Ground-state energy of soft matter on a line with the flat-topped repulsion exp(−r⁶)

Identical classical particles lie on a line at mean density 1, with the pair energy v(r) = exp(−r⁶). They may coincide. Bound e₀, the infimum of the energy per particle e over all periodic configurations, with any cell and any number of particles in it.

Bounds are rounded outwards (lower ones down, upper ones up) after allowing for numerical error, which can move even a round value. Unless stated otherwise, gaps come from the printed bounds, and shares of the gap are rounded so that they add up.

Poisson summation gives, for any smooth and rapidly falling radial h,
e = [ĥ(0) − h(0)]/2 + ½ Σ n (v − h)(r) + ½ Σ m ĥ(k),
where n is the mean number of partners at distance r, m ≥ 0 is the Bragg intensity at |k| > 0 (1 for each reciprocal vector of a lattice), and transforms use exp(−2πik·x). The first term is Cohn and Kumar's bound if h ≤ v and ĥ ≥ 0. Numerically v̂(0) = 1.855, and v̂ dips to −0.28 at k = 0.74, so h = v isn't allowed. The evenly spaced crystal has its first Bragg shell at 1.000, and putting that at the dip would take (1.000/0.74) = 1.4 particles per site.

The best trial crystal from a wider scan, and four of its rivals, with each pair on a site costing v(0) = 1. Both v and e use the unrounded r, and e covers all shells, with the tail bounded.
crystal | per site | first three r (n) on other sites | v(r) | e, at most
trimerized (gaps 9:9:2) | 1 | 0.3 (0.67), 1.35 (1.33), 1.65 (1.33) | 0.999, 0.00235, 1.7×10⁻⁹ | 0.3347
evenly spaced | 1 | 1 (2), 2 (2), 3 (2) | 0.368, <10⁻¹², <10⁻¹² | 0.368
evenly spaced | 2 | 2 (4), 4 (4), 6 (4) | <10⁻¹², <10⁻¹², <10⁻¹² | 0.501
evenly spaced | 3 | 3 (6), 6 (6), 9 (6) | <10⁻¹², <10⁻¹², <10⁻¹² | 1.001
evenly spaced | 4 | 4 (8), 8 (8), 12 (8) | <10⁻¹², <10⁻¹², <10⁻¹² | 1.51
Thick alternating slabs of two crystals do better: evenly spaced with 2 per site (volume 0.65 per particle, e ≤ 0.51603) and evenly spaced with 1 per site (volume 1.19 per particle, e ≤ 0.05844). The lever rule gives them 19/54 and 35/54 of the particles, so e₀ ≤ 0.2195.

A certificate of degree 3. With x = 0.6πr² and y = πk²/0.6, the transform takes x, x², x³ times e⁻ˣ to 0.5 − y, 0.75 − 3y + y², 1.875 − 11.25y + 7.5y² − y³ times 0.6^(−1/2) e⁻ʸ. So
h = (0.999 + 0.106x + 0.177x² − 0.0954x³) e⁻ˣ has
ĥ = 0.6^(−1/2) (1.005875 + 0.43625y − 0.5385y² + 0.0954y³) e⁻ʸ.
Interval arithmetic proves h ≤ v and ĥ ≥ 0. It's nearly tight at r = 0 (v = 1.000, h = 0.9990), r = 1.25 (v = 0.02204, h = 0.02152) and k = 0.81 (ĥ = 0.00071). With ĥ(0) = 1.2986 it gives e₀ ≥ 0.149.

Higher degrees, verified in the same way, with the best of five widths. Gaps are relative to the upper bound. The shells (uncertified) are the first with a weight over 0.001 in the relaxed optimum, the cheapest n, m ≥ 0 that obey Poisson's formula to that degree. No configuration need have them.
degree | x/πr² | r (n) | k (m) | lower bound | gap | seconds (for that width)
3 | 0.6 | 0 (0.24), 1.247 (2.52) | 0.807 (2.02) | 0.1510 | 31% | 0.06
7 | 0.6 | 0 (0.25), 1.247 (2.49), 2.495 (2.5) | 0.802 (2), 1.603 (2) | 0.1525 | 31% | 0.08
Degrees 15, 27 and 41 gave no better verified bound. So 0.1525 ≤ e₀ ≤ 0.2195.

The gap, from unrounded values, shell by shell in the best trial state (within a slab, m is multiplied by its density):
crystal, per site | shell | n or m | share of gap
evenly spaced, 2 | r = 0 | 1 | under 0.1%
evenly spaced, 2 | r = 1.3 | 4 | 4.9%
evenly spaced, 2 | k = 0.769 | 3.08 | 1.5%
evenly spaced, 2 | k = 1.538 | 3.08 | under 0.1%
evenly spaced, 1 | r = 1.19 | 2 | 8.2%
evenly spaced, 1 | r = 2.38 | 2 | 0.1%
evenly spaced, 1 | k = 0.84 | 1.68 | 1.5%
evenly spaced, 1 | k = 1.681 | 1.68 | under 0.1%
The density difference between the slabs, which is intensity near k = 0, supplies 83.8%. Farther shells supply under 0.1%.

The last h also proves e₀ ≥ 0.6525ρ − 0.5 at every density ρ. If no two particles are closer than r₀, h ≤ v is only needed beyond it, and degree 41 gives e ≥ 0.1737 for r₀ = 0.2, e ≥ 0.1923 for r₀ = 0.3 and e ≥ 0.2261 for r₀ = 0.5. So no configuration that keeps all particles 0.5 apart can reach e₀.

The relaxed optimum ignores that particles are indivisible. Its shells, unrounded, give the count X in a random interval of length 1.3 the variance 0.063, but an integer with that mean has at least 0.21. Averaging (X − 1)(X − 2) ≥ 0 gives Yamada's condition Σ n γ(r) ≥ 0.6, where γ is the overlap of two such windows, which ends at r = 1.3. So h + λγ ≤ v adds 0.3λ to the bound. With λ ≈ 0.73 and a new h of degree 7, 0.1972 ≤ e₀ ≤ 0.2195, which closes 67% of the gap. The first shells move to r (n) = 0 (0.27), 1.202 (2.54), 2.405 (2.54).